Delsarte–Yudin and Cohn–Woo three-point bounds for 9 axes on ℝP² with the Gaussian core exp(−5r²)

N = 9 undirected axes in ℝ³ act as classical particles. Two at an angle θ have the distance r = sin θ. The energy E sums exp(−5r²) over all 36 pairs, and E₀ is its minimum.

Bounds are rounded outwards (lower ones down, upper ones up). The percentages that pairs and triples leave or close come from the printed bounds, and shares of the slack are rounded so that they add up.

With t = cos²θ, a pair has f(t) = exp(5t − 5). The zonal polynomials of ℝP² are P₁ = (3t − 1)/2, P₂ = (35t² − 30t + 3)/8, P₃ = (231t³ − 315t² + 105t − 5)/16, P₄ = (6435t⁴ − 12012t³ + 6930t² − 1260t + 35)/128, … By the addition theorem, each structure factor S_k = 1 + (2/9) Σ_pairs P_k(t) is a sum of squares. For h = Σ c_k P_k,
E = 40.5 c₀ − 4.5 h(1) + Σ_pairs (f − h) + 4.5 Σ_(k≥1) c_k S_k,
so E₀ ≥ 40.5 c₀ − 4.5 h(1) if h ≤ f and c₁, c₂, … ≥ 0.

Where should h touch f? The uniform moments are ⟨t^j⟩ = 1/3, 1/5, 1/7, … If S₁ to S_m vanished, a particle's 8 partners would have Σ t^j = 9⟨t^j⟩ − 1 = 2, 4/5, 2/7, … up to j = m. Rule m, the Gauss or Radau quadrature for these sums, puts w partners at each root t of a polynomial. As f's derivatives are nonnegative, its Hermite interpolant there is an h ≤ f. Each has c_k ≥ 0, and proves E₀ ≥ 4.5 Σ w f. The last column is the rule's own 1 + Σ w P_(m+1)(t), which no real configuration can make negative. All entries are calculated from the unrounded t and w.
m | polynomial | t (w) | f(t) | lower bound | S_(m+1)
1 | 4t − 1 | 1/4 (8) | 0.02352 | 0.846 | −1.3
2 | t(5t − 2) | 0 (3), 2/5 (5) | 0.006738, 0.04979 | 1.2111 | 0.49
At m = 3, 35t² − 10t − 1 has a root outside (0, 1). Rule 2 has S₄ = 3.2, S₅ = −0.59, S₆ = 0.84, S₇ = 1.4, S₈ = 1.9. Imposing S_k ≥ 0 up to k = 14 gives 1.2237.

For an explicit h of degree 2, round the nodes to 0, 0.4, 0.4 (doubled where h is tangent). Calculated unrounded and shown to 6 decimals, f's divided differences are
order 0: 0.006738, 0.049787, 0.049787
order 1: 0.107623, 0.248935
order 2: 0.353281
h = 0.006738 + 0.107623t + 0.353281t(t − 0.4)
= 0.006738 − 0.03369t + 0.353281t²
= 0.066164 + 0.179415 P₁ + 0.08075 P₂.
Here f − h = t(t − 0.4)² f⁽³⁾(ξ)/6 ≥ 0, h(1) = 0.32633 and E₀ ≥ 1.211.

Could real particles follow rule 2? Call its shells A, B. The polynomials ℓ_a = Σ ℓ_ak P_k that are 1 on shell a and 0 on the others are 0.1667 − 1.6667 P₁, 0.8333 + 1.6667 P₁. Sums of their products would be uniform averages, so a pair in shell c, at t, would carry 9 Σ ℓ_ak ℓ_bk P_k(t)/n_k − ℓ_a(1)δ_bc − ℓ_b(1)δ_ac triangles with the other sides a and b, where n_k = 1, 5 counts harmonics. The table uses the unrounded t and ℓ.
ab on c | Gram determinant (best signs) | count
AA on A | 1 | 0.75
AB on A | 0.6 | 1.25
BB on A | 0.2 | 3.75
AA on B | 0.6 | 0.75
AB on B | 0.2 | 2.25
BB on B | 0.306 | 1.75
The counts aren't all integers.

For three distinct particles x, y, z let u = x·y, v = x·z, p = y·z − uv and q = (1 − u²)(1 − v²). The zonal polynomials of the azimuths about x become Q₀ = 1, Q₁ = p, Q₂ = 2p² − q, Q₃ = 4p³ − 3pq, Q₄ = 8p⁴ − 8p²q + q², Q₅ = 16p⁵ − 20p³q + 5pq², … Averaged over triples, for i, j of the parity of k, M_k[i, j] = 7⟨u^i v^j Q_k⟩ + ⟨u^(i+j) (1 − u²)^k⟩ is positive semidefinite, by the same addition theorem, and the Gram determinant requires q ≥ p². A semidefinite program adds this up to total degree D, and interval arithmetic verifies its bound.
D | moments | nearest shells t (w) with w > 0.06, uncertified | lower bound | seconds
8 | 14 | 0.01 (3.2), 0.41 (4.8) | no gain | 0.3
12 | 33 | 0.01 (2.8), 0.16 (0.6), 0.42 (4.5) | 1.2380 | 0.2
16 | 63 | 0.0008 (2), 0.05 (1.3), 0.3 (0.8), 0.43 (3.9) | 1.2550 | 0.7
20 | 107 | 0.003 (2), 0.04 (1.1), 0.16 (0.4), 0.4 (3.1), 0.46 (1.4) | 1.2567 | 3.4
24 | 168 | 0.01 (2.4), 0.09 (1.1), 0.42 (4.6) | 1.2575 | 40
At D = 24 the partners aren't all resolved into sharp shells. Each t is a group's mean, and the rms spread about the means is 0.04.

The best of 1000 numerical descents has, numerically, the point group D3d, 3 kinds of site (3 + 3 + 3) and the Delaunay coordinations 5 (×6), 6 (×3). Its pairs lie at t = 0.0003 (×9), 0.016 (×3), 0.165 (×3), 0.296 (×6), 0.418 (×6), 0.420 (×3), 0.473 (×3), 0.510 (×3), where f = 0.006747, 0.007291, 0.01539, 0.02962, 0.05460, 0.05510, 0.07155, 0.08621 (at the unrounded t). Its verified energy gives 1.2575 ≤ E₀ ≤ 1.2727. Pairs alone leave 3.9% of the upper bound. Triples close 0% of that at D = 8, 29.2% at D = 12, 63.9% at D = 16, 67.3% at D = 20 and 69.0% at D = 24, leaving 1.2%.

At D = 16 the gain over pairs (uncertified) falls to under 1% without M₁, 22% without M₂, under 1% without M₃, 52% without M₄ and 39% without M₅. It stays above 95% without any one of q ≥ p² and M₀. These tests don't cover the other constraints. At D = 24, S₁ to S₆ are 0.0065, 0.020, 0.65, 2.6, 0.23, 0.39 in the relaxed optimum and 0.014, 0.0039, 0.72, 2.5, 0.051, 0.97 in the trial. On the trial, the certificate's slack comes from M₅ (32%), M₄ (21%), M₁ (16%), penalized triangles (12%) and smaller terms (19%). No pair's slack can exceed the gap, so interval bounds on it show that a ground state has every r ≥ 0.14.